Classical Heisenberg spins on the ABC-stacked kagome lattice, with J₁, J₂, J₃ and J₃′

The infinite ABC-stacked kagome lattice has sites (3,0,0), (1,1,0), (0,1,1), repeated with periods (2,0,1), (0,2,−1) and (−2,2,1), with metric R² = x² + xy + y² + 4z². Each site has a classical unit vector S in three dimensions, and H = Σ J Sᵢ·Sⱼ, counting each pair once, with couplings labelled by symmetry class.

class | R² | example | pairs per site
1 | 3 | (3,0,0) to (1,1,0) | 2
2 | 5 | (1,1,0) to (0,1,1) | 2
3 | 8 | (−2,1,0) to (0,1,1) | 2
3′ | 8 | (0,3,0) to (0,1,1) | 1

Bound the ground-state energy per site, E₀, for (J₁, J₂, J₃, J₃′) = (4, −1, −1, 1), (12, 11, 7, −3), (10, 4, −2, −5) and (−3, 1, −2, −2).

Upper bounds given as decimals are rounded up. Gaps come from the printed bounds.

The Luttinger–Tisza method relaxes |S| = 1 on every site to ⟨|S|²⟩ = 1 on average. The energy is then a quadratic form in Fourier modes, so E₀ ≥ min λ(k), where λ is the lowest eigenvalue of Λ = ½ Σ J e^(ik·r), summed over the separations r from one sublattice to another. Here k·r = ux + vy + wz, and the sublattices are those of (1,1,0), (0,1,1) and (3,0,0). The nonzero upper entries are
Λ₁₁ = J₃(cos(2u+w) + cos(2v−w)) + J₃′ cos(2u−2v−w)
Λ₁₂ = J₁ cos(u−2v) + J₂ cos(u−w)
Λ₁₃ = J₁ cos(2u−v) + J₂ cos(v+w)
Λ₂₂ = J₃(cos(2u+w) + cos(2u−2v−w)) + J₃′ cos(2v−w)
Λ₂₃ = J₁ cos(u+v) + J₂ cos(u−v+w)
Λ₃₃ = J₃(cos(2u−2v−w) + cos(2v−w)) + J₃′ cos(2u+w)

Symmetric points of the zone, with some exact eigenvalues, are:
k₁ = (0°, 0°, 0°): 2J₃ + J₃′ − J₁ − J₂ (×2), 2J₁ + 2J₂ + 2J₃ + J₃′
k₂ = (−30°, 30°, 60°): J₃′ − J₁ − J₂, 2J₃ − J₃′, J₁ + J₂ + J₃′
k₃ = (30°, −30°, 120°): J₁ − J₂ − J₃′, J₂ − J₁ − J₃′, J₃′ − 2J₃
k₄ = (0°, 0°, 180°): 2J₁ − 2J₂ − 2J₃ − J₃′, J₂ − J₁ − 2J₃ − J₃′ (×2)

For (4, −1, −1, 1), in terms of each class's mean C = ⟨Sᵢ·Sⱼ⟩, the energy per site is E = 8C₁ − 2C₂ − 2C₃ + C₃′ ≥ −13. A squared sum of the spins a, b, c, … of a cluster is never negative, and averaging it over the cluster's symmetry images constrains these means. Brackets give the classes of its pairs.
On the equilateral triangle a (2,−1,0), b (3,0,0), c (1,1,0) [all pairs in class 1], ⟨|a + b + c|²⟩ = 3 + 6C₁, so L₁ = 1 + 2C₁ ≥ 0.
On the rectangle a (2,−1,0), b (1,1,0), c (1,−1,1), d (0,1,1) [ab, cd in class 1; ac, bd in 2; ad, bc in 3], ⟨|c + d − a − b|²⟩ = 4 + 4C₁ − 4C₂ − 4C₃, so L₂ = 1 + C₁ − C₂ − C₃ ≥ 0. So E + 6 = 3L₁ + 2L₂ + (1 + C₃′) ≥ 0.
In floating point, λ = −4, −3, −6, −4 at the symmetric points. The least found is −6, at k₃.
Coplanar spins at azimuth k·r + φ on the site at r (one φ for each sublattice), with k = (0°, −60°, 180°), φ = (0°, 0°, 180°), all at polar angle 90° (as whenever none is given), have C = (−1/2, 0, 0, 0) and E = −4. Coplanar spins with k = (30°, −30°, 120°), φ = (0°, 180°, 0°) and polar angles (0°, 112°, 112°) have C = (−0.48952, 0.08360, 0.42689, −0.14623) and E ≤ −5.0833. Noncoplanar spins with periods (4,0,−1), (4,−4,1), (0,4,1), pointing along [−1,0,1] at (1,1,0); [−1,−1,0] at (0,1,1); [0,1,−1] at (3,0,0); [1,1,0] at (0,3,0); [0,−1,1] at (1,0,2); [0,1,1] at (1,2,1); [−1,0,−1] at (3,1,1); [−1,1,0] at (2,1,2); [1,−1,0] at (2,−1,0); [0,−1,−1] at (−1,2,0); [1,0,1] at (1,−1,1); [1,0,−1] at (3,3,0), have C = (−1/2, 1/2, 0, −1) and E = −6. So E₀ = −6. Relative to the size of the upper bound, the gaps were 117% (bonds) and 0 (squares). The lower bound used only ⟨|S|²⟩ = 1, so it holds for every mode. The uniform mode has eigenvalue 5, so at magnetization M, E ≥ −6 + 11M², and a field h ≥ 22, which adds −hM, saturates the spins.

For (12, 11, 7, −3), E = 24C₁ + 22C₂ + 14C₃ − 3C₃′ ≥ −63.
On (1,1,0), (0,1,1), (1,2,1) [bc in 1; ab, ac in 2], L₃ = ⟨|a + b + c|²⟩ = 3 + 2C₁ + 4C₂ ≥ 0.
On the sites of L₂, ⟨|a + b + c + d|²⟩ = 4 + 4C₁ + 4C₂ + 4C₃, so L₄ = 1 + C₁ + C₂ + C₃ ≥ 0. So E + 26 = 3L₁ + 2L₃ + 14L₄ + 3(1 − C₃′) ≥ 0.
Here λ = −12, −26, −17, −12 at the symmetric points. The least found is −26, at k₂.
Coplanar spins with k = (0°, 0°, 0°), φ = (0°, −120°, 120°) have C = (−1/2, −1/2, 1, 1) and E = −12. Coplanar spins with k = (−30°, 30°, 60°), φ = (0°, 0°, 180°) and polar angles (0°, 112.5°, 112.5°) have C = (−0.490825, −0.490825, 0.430964, 1) and E ≤ −19.5444. Noncoplanar spins, optimized in the 24-site cell with periods (4,0,2), (0,4,−2), (−4,4,2) (directions not listed), have C = (−1/2, −1/2, 0, 1) and E = −26. So E₀ = −26. The gaps were 142% (bonds) and 0 (squares).

For (10, 4, −2, −5), E = 20C₁ + 8C₂ − 4C₃ − 5C₃′ ≥ −37. Better, E + 23 = 8L₁ + 2L₃ + 4(1 − C₃) + 5(1 − C₃′) ≥ 0.
Here λ = −23, −19, −1, 3 at the symmetric points. The least found is −23, at k₁.
Coplanar spins with k = (0°, 0°, 0°), φ = (0°, −120°, 120°) have C = (−1/2, −1/2, 1, 1) and E = −23. So E₀ = −23. The gaps were 61% (bonds) and 0 (squares).

For (−3, 1, −2, −2), E = −6C₁ + 2C₂ − 4C₃ − 2C₃′ ≥ −14.
On (2,−1,0), (1,1,0), (0,1,1) [ab in 1; bc in 2; ac in 3], ⟨|b + c − 2a|²⟩ = 6 − 4C₁ + 2C₂ − 4C₃, so L₅ = 3 − 2C₁ + C₂ − 2C₃ ≥ 0. So E + 10 = 2L₅ + 2(1 − C₁) + 2(1 − C₃′) ≥ 0.
Here λ = −10, −4, −2, −2 at the symmetric points. The least found is −10, at k₁.
Collinear spins with k = (0°, 0°, 0°), φ = (0°, 0°, 0°) have C = (1, 1, 1, 1) and E = −10. So E₀ = −10. The gaps were 40% (bonds) and 0 (squares).